Certified correlations of the spin-½ XXZ J₁–J₂ chain with a three-spin term

Each site n ∈ ℤ has a spin Sₙ of length ½ (ħ = 1), and

H = Σₙ [SˣₙSˣₙ₊₁ + SʸₙSʸₙ₊₁ + 0.5 SᶻₙSᶻₙ₊₁ − (SˣₙSˣₙ₊₂ + SʸₙSʸₙ₊₂) − 0.5 SᶻₙSᶻₙ₊₂ + 2 (SˣₙSᶻₙ₊₁Sˣₙ₊₂ + SʸₙSᶻₙ₊₁Sʸₙ₊₂)].

Bound the mean of O = SˣₙSˣₙ₊₁ + SʸₙSʸₙ₊₁, averaged over n, in every ground state, and then other correlations.

Bounds are rounded outwards (lower ones down, upper ones up). Widths come from the printed bounds.

The spectrum of O runs from −0.5 to 0.5. A matrix-product state of bond dimension χ = 48 has energy at most U = −0.6529 per site. A ground state of H is a trial state for H + tΣₙO, so if that operator's energy is at least L(t), then t⟨O⟩ ≥ L(t) − U.

For t = 2, that operator is the sum of the translates of

K = 1.795 (Sˣ₁Sˣ₂ + Sʸ₁Sʸ₂) − 0.59 (Sˣ₂Sˣ₃ + Sʸ₂Sʸ₃) + 1.795 (Sˣ₃Sˣ₄ + Sʸ₃Sʸ₄) − 1.195 Sᶻ₁Sᶻ₂ + 2.89 Sᶻ₂Sᶻ₃ − 1.195 Sᶻ₃Sᶻ₄ − 0.5 (Sˣ₁Sˣ₃ + Sʸ₁Sʸ₃) − 0.5 (Sˣ₂Sˣ₄ + Sʸ₂Sʸ₄) − 0.25 Sᶻ₁Sᶻ₃ − 0.25 Sᶻ₂Sᶻ₄ + Sˣ₁Sᶻ₂Sˣ₃ + Sʸ₁Sᶻ₂Sʸ₃ + Sˣ₂Sᶻ₃Sˣ₄ + Sʸ₂Sᶻ₃Sʸ₄.

The lowest sectors of K begin at −1.364 for total Sᶻ = −1, −1.399 for 0 and −1.397 for 1. So ⟨O⟩ ≥ (−1.399 + 0.6529)/2 ≥ −0.374.

For t = −1, take

K = 0.125 Sᶻ₁Sᶻ₂ + 0.25 Sᶻ₂Sᶻ₃ + 0.125 Sᶻ₃Sᶻ₄ − 0.5 (Sˣ₁Sˣ₃ + Sʸ₁Sʸ₃) − 0.5 (Sˣ₂Sˣ₄ + Sʸ₂Sʸ₄) − 0.25 Sᶻ₁Sᶻ₃ − 0.25 Sᶻ₂Sᶻ₄ + Sˣ₁Sᶻ₂Sˣ₃ + Sʸ₁Sᶻ₂Sʸ₃ + Sˣ₂Sᶻ₃Sˣ₄ + Sʸ₂Sᶻ₃Sʸ₄.

The lowest sectors of K begin at −0.504 for total Sᶻ = −1, (1 − 4√2)/8 ≈ −0.5821 for 0 and −0.0625 for 1. So ⟨O⟩ ≤ (−0.583 + 0.6529)/(−1) ≤ −0.069.

Averaged over translations, any state's density matrix on S₁…S₇ has equal marginals on its first and last six spins. Minimizing the energy over all such matrices, at round values of t picked with hindsight from the optimization below, gives:

t | L(t) | ⟨O⟩
−2 | −0.686 | ≤ 0.017
−1 | −0.412 | ≤ −0.240
−0.5 | −0.542 | ≤ −0.221
5 | −2.275 | ≥ −0.325
10 | −3.888 | ≥ −0.324
20 | −7.142 | ≥ −0.325

With t optimized for each side, and shown rounded, the interval closes as follows. Each row rests on separate certificates, which are not printed. At infinite t, H drops out, which leaves a bound on O alone, such as an end of its spectrum. Widths are fractions of the operator's spectral range.

cluster | L(0) | best t (lower, upper) | ⟨O⟩ | width | time
S₁S₂S₃ | −1.00001 | ∞, −1.0 | −0.354 to 0.014 | 37% | 0.05 s
S₁…S₄ | −0.754 | ∞, −1.0 | −0.354 to −0.152 | 20% | 0.08 s
S₁…S₅ | −0.733 | 19, −0.967 | −0.333 to −0.224 | 11% | 0.1 s
S₁…S₆ | −0.712 | 3.8, −0.967 | −0.327 to −0.224 | 10% | 0.1 s
S₁…S₇ | −0.686 | 8.2, −0.99 | −0.324 to −0.242 | 8.2% | 0.3 s

Without any U, S₁…S₇ allows −0.327 to 0.327; with U = −0.528 (χ = 1), −0.327 to −0.116; with U = −0.638 (χ = 2), −0.325 to −0.227.

The same method bounds other means. The last two columns, from the density matrix that gives L(0) and from the trial state, are uncertified.

operator | spectral range | proved on S₁…S₇ | width | at L(0) | trial state
SˣₙSˣₙ₊₁ + SʸₙSʸₙ₊₁ | 1 | −0.324 to −0.242 | 8.2% | −0.297 | −0.289
SᶻₙSᶻₙ₊₁ | 0.5 | −0.114 to −0.00007 | 23% | −0.060 | −0.055
SˣₙSˣₙ₊₂ + SʸₙSʸₙ₊₂ | 1 | 0.177 to 0.293 | 12% | 0.234 | 0.222
SᶻₙSᶻₙ₊₂ | 0.5 | −0.061 to 0.045 | 21% | −0.004 | 0.001
SˣₙSᶻₙ₊₁Sˣₙ₊₂ + SʸₙSᶻₙ₊₁Sʸₙ₊₂ | 0.5 | −0.094 to −0.025 | 14% | −0.063 | −0.057
SᶻₙSᶻₙ₊₃ | 0.5 | −0.046 to 0.059 | 21% | 0.007 | 0.009
SˣₙSˣₙ₊₃ + SʸₙSʸₙ₊₃ | 1 | −0.278 to −0.138 | 14% | −0.211 | −0.192
SᶻₙSᶻₙ₊₄ | 0.5 | −0.052 to 0.061 | 23% | 0.003 | 0.012
SˣₙSˣₙ₊₄ + SʸₙSʸₙ₊₄ | 1 | 0.130 to 0.278 | 15% | 0.209 | 0.174

The signs of ⟨SᶻₙSᶻₙ₊₂⟩, ⟨SᶻₙSᶻₙ₊₃⟩ and ⟨SᶻₙSᶻₙ₊₄⟩ stay open.